Local energies of the spin-1 XYZ chain with a field along x

Each site n ∈ ℤ has a spin Sₙ of length 1 (ħ = 1), and

H = Σₙ [−SˣₙSˣₙ₊₁ − 0.5 SʸₙSʸₙ₊₁ − 2 SᶻₙSᶻₙ₊₁ − Sˣₙ].

Bound the ground-state energy per site, e, by Barta's inequality with Jastrow functions.

Bounds are rounded outwards (lower ones down, upper ones and ⟨H⟩ up), but a fraction's decimal after ≈ is rounded to the nearest. Gaps come from the printed bounds.

No off-diagonal element in the z basis is positive. The ground state is then nonnegative, so for any ψ > 0, e is an average of the local energy Hψ/ψ per site over configurations, and at least its minimum. For spins of length s and z component m, put ψ = φ Π √binomial(2s, s + m). A step from m to m ± 1 then contributes s ∓ m in place of a square root. In patterns, +, 0 and − are m = 1, 0 and −1.

For φ = 1 the local energy is −3.5 on the repeated pattern +, −2 on 0, −0.5 on +−, −2.5 on ++0 and −2.75 on +++0, and a search of all patterns finds nothing lower than −3.5.

For φ = Πₙ u^((Sᶻₙ)²), lowering Sᶻₙ and lowering Sᶻₙ₊₁ multiplies φ by u^(−2Sᶻₙ − 2Sᶻₙ₊₁ + 2); lowering Sᶻₙ and raising Sᶻₙ₊₁, by u^(−2Sᶻₙ + 2Sᶻₙ₊₁ + 2); lowering Sᶻₙ, by u^(−2Sᶻₙ + 1) (with the values before the move).

pattern | local energy | at u = 13/10
+ | −2 − 0.5u⁻² − u⁻¹ | −3.0651
0 | −u − u² | −2.9900
+0 | −1 − 0.5(u⁻¹ + u) | −2.0346
+− | 2 − 1.5u⁻² − u⁻¹ | 0.3432
+++0 | −1.5 − 0.25(u⁻² + u) − 0.75u⁻¹ | −2.5499

Each piece of the local energy depends on at most two consecutive spins, so a configuration is a path through overlapping words, and the lowest is a cycle. The table shows a few, including the lowest from a search of them all, the pattern +, so e ≥ −518/169 ≈ −3.0651.

For φ = Πₙ u^((Sᶻₙ)²) v^(SᶻₙSᶻₙ₊₁), lowering Sᶻₙ and lowering Sᶻₙ₊₁ multiplies φ by u^(−2Sᶻₙ − 2Sᶻₙ₊₁ + 2) v^(−Sᶻₙ₋₁ − Sᶻₙ − Sᶻₙ₊₁ − Sᶻₙ₊₂ + 1); lowering Sᶻₙ and raising Sᶻₙ₊₁, by u^(−2Sᶻₙ + 2Sᶻₙ₊₁ + 2) v^(−Sᶻₙ₋₁ + Sᶻₙ − Sᶻₙ₊₁ + Sᶻₙ₊₂ − 1); lowering Sᶻₙ, by u^(−2Sᶻₙ + 1) v^(−Sᶻₙ₋₁ − Sᶻₙ₊₁).

pattern | local energy | at u = 6/5, v = 7/5
+ | −2 − 0.5u⁻²v⁻³ − u⁻¹v⁻² | −2.55171
0 | −u − 0.75u²v⁻¹ − 0.25u²v | −2.4754
+0 | −0.5u⁻¹ − 0.25(v⁻¹ + uv⁻² + uv²) − 0.75v | −2.3863
+− | 2 − 1.5u⁻²v³ − u⁻¹v² | −2.4917

With words of four spins, the search finds no cycle below the pattern +, so e ≥ −2.5518.

For φ = Πₙ u^((Sᶻₙ)²) v^(SᶻₙSᶻₙ₊₁) w^(SᶻₙSᶻₙ₊₂), lowering Sᶻₙ and lowering Sᶻₙ₊₁ multiplies φ by u^(−2Sᶻₙ − 2Sᶻₙ₊₁ + 2) v^(−Sᶻₙ₋₁ − Sᶻₙ − Sᶻₙ₊₁ − Sᶻₙ₊₂ + 1) w^(−Sᶻₙ₋₂ − Sᶻₙ₋₁ − Sᶻₙ₊₂ − Sᶻₙ₊₃); lowering Sᶻₙ and raising Sᶻₙ₊₁, by u^(−2Sᶻₙ + 2Sᶻₙ₊₁ + 2) v^(−Sᶻₙ₋₁ + Sᶻₙ − Sᶻₙ₊₁ + Sᶻₙ₊₂ − 1) w^(−Sᶻₙ₋₂ + Sᶻₙ₋₁ − Sᶻₙ₊₂ + Sᶻₙ₊₃); lowering Sᶻₙ, by u^(−2Sᶻₙ + 1) v^(−Sᶻₙ₋₁ − Sᶻₙ₊₁) w^(−Sᶻₙ₋₂ − Sᶻₙ₊₂).

pattern | local energy | at u = 7/6, v = 3/2, w = 10/9
+ | −2 − 0.5u⁻²v⁻³w⁻⁴ − u⁻¹v⁻²w⁻² | −2.3800
0 | −u − 0.75u²v⁻¹ − 0.25u²v | −2.3576
+0 | −0.5u⁻¹w⁻² − 0.25(v⁻¹w⁻² + uv⁻² + uv²) − 0.75vw⁻² | −2.1793
+− | 2 − 1.5u⁻²v³w⁻⁴ − u⁻¹v²w⁻² | −2.0024
+00 | −(1/3)(u⁻¹ + uv⁻¹w⁻¹ + uvw) − (1/6)w⁻¹ − 0.5w − (1/24)(u²v⁻¹w⁻² + u²v³w²) − 0.25u²v⁻¹ | −2.3665
+0− | 2/3 − 0.5(u⁻²vw² + w) − (2/3)u⁻¹vw − (1/6)v²w − (1/3)u | −2.3271
+0−+−0+− | 0.625 − 0.75u⁻²v² − 0.5u⁻¹v − 0.25(u⁻¹v² + u) − 0.125v² | −2.3127

With words of six spins, the search finds no cycle below the pattern +, so e ≥ −2.3800.

A matrix-product state of bond dimension 16 gives e ≤ −2.279. Each row below optimizes one factor for every product of z components of its type and of even degree. The factors printed above were simplified, so a row of the same type can do better. A gap is the distance to −2.279 as a fraction of |e| ≈ 2.279.

products | factors | e ≥ | gap | some lowest patterns | ⟨H⟩ in ψ | time
one site | 1 | −3.049 | 34% | +, 0 | −1.891 | 0.01 s
pairs, distance ≤ 1 | 2 | −2.528 | 11% | +, 0, +− | −2.165 | 0.05 s
pairs, distance ≤ 2 | 3 | −2.372 | 4.1% | +, +00, +0− | −2.221 | 0.03 s
pairs, distance ≤ 3 | 4 | −2.348 | 3.0% | +, +−, +00 | −2.230 | 0.09 s
pairs, distance ≤ 4 | 5 | −2.335 | 2.5% | +, +00, ++00 | not computed | 0.9 s
degree ≤ 4, distance ≤ 2 | 8 | −2.352 | 3.2% | +, 0, ++0 | −2.220 | 0.04 s
degree ≤ 4, distance ≤ 3 | 17 | −2.317 | 1.7% | +, 0, 0− | −2.236 | 0.3 s

So local energies and that state give −2.317 ≤ e ≤ −2.279. The lower bound comes from the optimized factors of the row “degree ≤ 4, distance ≤ 3”, by a separate certificate that is not printed. For comparison, locally translation-invariant density matrices on four spins give e ≥ −2.305 (0.1 s), a gap of 0.026, which is 1.5 times narrower than the 0.038 of local energies. Altogether, with those density matrices, −2.305 ≤ e ≤ −2.279.